The order of the low levels of HeH₃³⁺ (line, R = 1 bohr)

Two electrons move in the continuum around fixed nuclei: H(1), He, H(2) and H(3) lie on a line in that order, with spacing R, where R = 1. In atomic units Ĥ = h₁ + h₂ + 1/r₁₂, with h = −∇²/2 − 1/r_H(1) − 2/r_He − 1/r_H(2) − 1/r_H(3). Energies omit the nuclear repulsion, 1/1 + 2·2/1 + 1/2 + 2/2 + 1/3 ≈ 6.833. The point group is C∞v, of whose rotations about the z axis only multiples of 45° are used to sort the states. Levels are numbered 1¹Σ⁺, 2¹Σ⁺, … in each sector. How much of their order can be proved?

Bounds are rounded outwards (lower ones down, upper ones up). Gaps come from the printed numbers.

The states of h below −0.59 are counted by the eigenvalues above 1 of its Birman–Schwinger kernel. Expanding that in 2024 Sturmians, with a bound on the rest, shows that eigenvalue number 31 is at most 0.98, so there are only 30: 10×σ + 6×π + 3×δ + φ. Gaussian orbitals |i⟩ approximate those, and 3×σ + 2×π more allow for correlation. Bounds on their residuals prove h ≥ Σ eᵢ|i⟩⟨i| − 0.59(1 − P), where P projects on all 37. These are the main ones used below, with their radius about the centre of charge, their mean inverse distance from each kind of centre (which shows where they sit) and their e:

orbital | √⟨r²⟩ | ⟨1/r_H(1)⟩ | ⟨1/r_He⟩ | ⟨1/r_H(2)⟩ | ⟨1/r_H(3)⟩ | e
1σ | 0.862 | 0.95 | 2.06 | 1.10 | 0.55 | −4.487
2σ | 1.40 | 0.76 | 0.87 | 1.25 | 1.01 | −2.963
3σ | 1.92 | 0.97 | 0.86 | 0.65 | 0.68 | −2.107
1π | 1.65 | 0.59 | 0.78 | 0.70 | 0.49 | −2.062
4σ | 2.2 | 0.51 | 0.63 | 0.54 | 0.61 | −1.562
5σ | 2.8 | 0.45 | 0.52 | 0.68 | 0.53 | −1.364
2π | 2.4 | 0.49 | 0.50 | 0.52 | 0.51 | −1.356
1δ | 2.7 | 0.39 | 0.44 | 0.43 | 0.37 | −1.166

Without repulsion a configuration has its bare energy, the sum of its e. A state with an electron outside P is only known to lie above −4.487 − 0.59 = −5.077, a ceiling on every bound from these orbitals. Bazley's projection restores part of the repulsion: by Cauchy–Schwarz, 1/r₁₂ is at least the operator that is (Q r₁₂ Q)⁻¹ on a set Q of configurations and 0 elsewhere, so that replacement lowers every level. Here Q holds all 1369 products, and the true Ĥ in the same space gives upper bounds (50 s). Each gap is relative to the level's distance below the one-electron ion at −4.485.

level | leading configuration (uncertified) | its bare energy | lower | upper | gap
1¹Σ⁺ | (1σ)² 95% | −4.487 − 4.487 = −8.974 | −7.859 | −7.780 | 2.4%
1³Σ⁺ | 1σ 2σ 98% | −4.487 − 2.963 = −7.450 | −6.829 | −6.811 | 0.77%
2¹Σ⁺ | 1σ 2σ 92% | −4.487 − 2.963 = −7.450 | −6.640 | −6.581 | 2.8%
2³Σ⁺ | 1σ 3σ 97% | −4.487 − 2.107 = −6.594 | −6.026 | −6.007 | 1.2%
1³Π | 1σ 1π 96% | −4.487 − 2.062 = −6.549 | −5.944 | −5.928 | 1.1%
3¹Σ⁺ | 1σ 3σ 88% | −4.487 − 2.107 = −6.594 | −5.910 | −5.850 | 4.4%
1¹Π | 1σ 1π 91% | −4.487 − 2.062 = −6.549 | −5.868 | −5.833 | 2.6%
3³Σ⁺ | 1σ 4σ 95% | −4.487 − 1.562 = −6.049 | −5.573 | −5.556 | 1.6%
4¹Σ⁺ | 1σ 4σ 80% | −4.487 − 1.562 = −6.049 | −5.548 | −5.523 | 2.4%
4³Σ⁺ | 1σ 5σ 92% | −4.487 − 1.364 = −5.851 | −5.448 | −5.429 | 2.0%
5¹Σ⁺ | 1σ 5σ 71% | −4.487 − 1.364 = −5.851 | −5.423 | −5.381 | 4.7%
2³Π | 1σ 2π 93% | −4.487 − 1.356 = −5.843 | −5.403 | −5.387 | 1.8%
2¹Π | 1σ 2π 91% | −4.487 − 1.356 = −5.843 | −5.396 | −5.377 | 2.1%
1³Δ | 1σ 1δ 91% | −4.487 − 1.166 = −5.653 | −5.270 | −5.248 | 2.9%
1¹Δ | 1σ 1δ 90% | −4.487 − 1.166 = −5.653 | −5.268 | −5.245 | 3.0%

The same calculation puts every other level at −5.212 or above, so exactly 5·1 + 3·2 + 4·3 + 3·6 = 41 states lie lower, counting each level's spin and spatial degeneracy. The proved order is 1¹Σ⁺ < 1³Σ⁺ < 2¹Σ⁺ < 2³Σ⁺ < 1³Π < {3¹Σ⁺, 1¹Π} < 3³Σ⁺ < 4¹Σ⁺ < 4³Σ⁺ < {5¹Σ⁺, 2³Π, 2¹Π} < {1³Δ, 1¹Δ}, with overlapping enclosures in braces. Repulsion puts 1³Π below 3¹Σ⁺, although 1σ 1π starts 0.045 above 1σ 3σ.

Separate Temple–Lehmann bounds with correlated Gaussians narrow 1¹Σ⁺ to [−7.7884389, −7.7883940], 1³Σ⁺ to [−6.813734, −6.813586], 2¹Σ⁺ to [−6.59081, −6.59019] and 1³Π to [−5.931084, −5.930666].

Where one configuration makes up at least half of both a triplet and a singlet of the same symmetry, the best of these enclosures test Hund's rule. The means are those of the pure configuration in each spin:

configuration | levels | ⟨r₁₂⟩ | ⟨1/r₁₂⟩ | singlet − triplet | lower level
1σ 2σ | 1³Σ⁺, 2¹Σ⁺ | 1.75, 1.41 | 0.662, 0.954 | [0.222776, 0.223544] | triplet
1σ 3σ | 2³Σ⁺, 3¹Σ⁺ | 1.93, 1.82 | 0.610, 0.812 | [0.097, 0.176] | triplet
1σ 1π | 1³Π, 1¹Π | 1.80, 1.61 | 0.655, 0.809 | [0.062666, 0.098084] | triplet
1σ 4σ | 3³Σ⁺, 4¹Σ⁺ | 2.27, 2.24 | 0.516, 0.591 | [0.008, 0.050] | triplet
1σ 5σ | 4³Σ⁺, 5¹Σ⁺ | 2.75, 2.73 | 0.452, 0.520 | [0.006, 0.067] | triplet
1σ 2π | 2³Π, 2¹Π | 2.42, 2.40 | 0.486, 0.511 | [−0.009, 0.026] | undecided
1σ 1δ | 1³Δ, 1¹Δ | 2.68, 2.67 | 0.433, 0.442 | [−0.020, 0.025] | undecided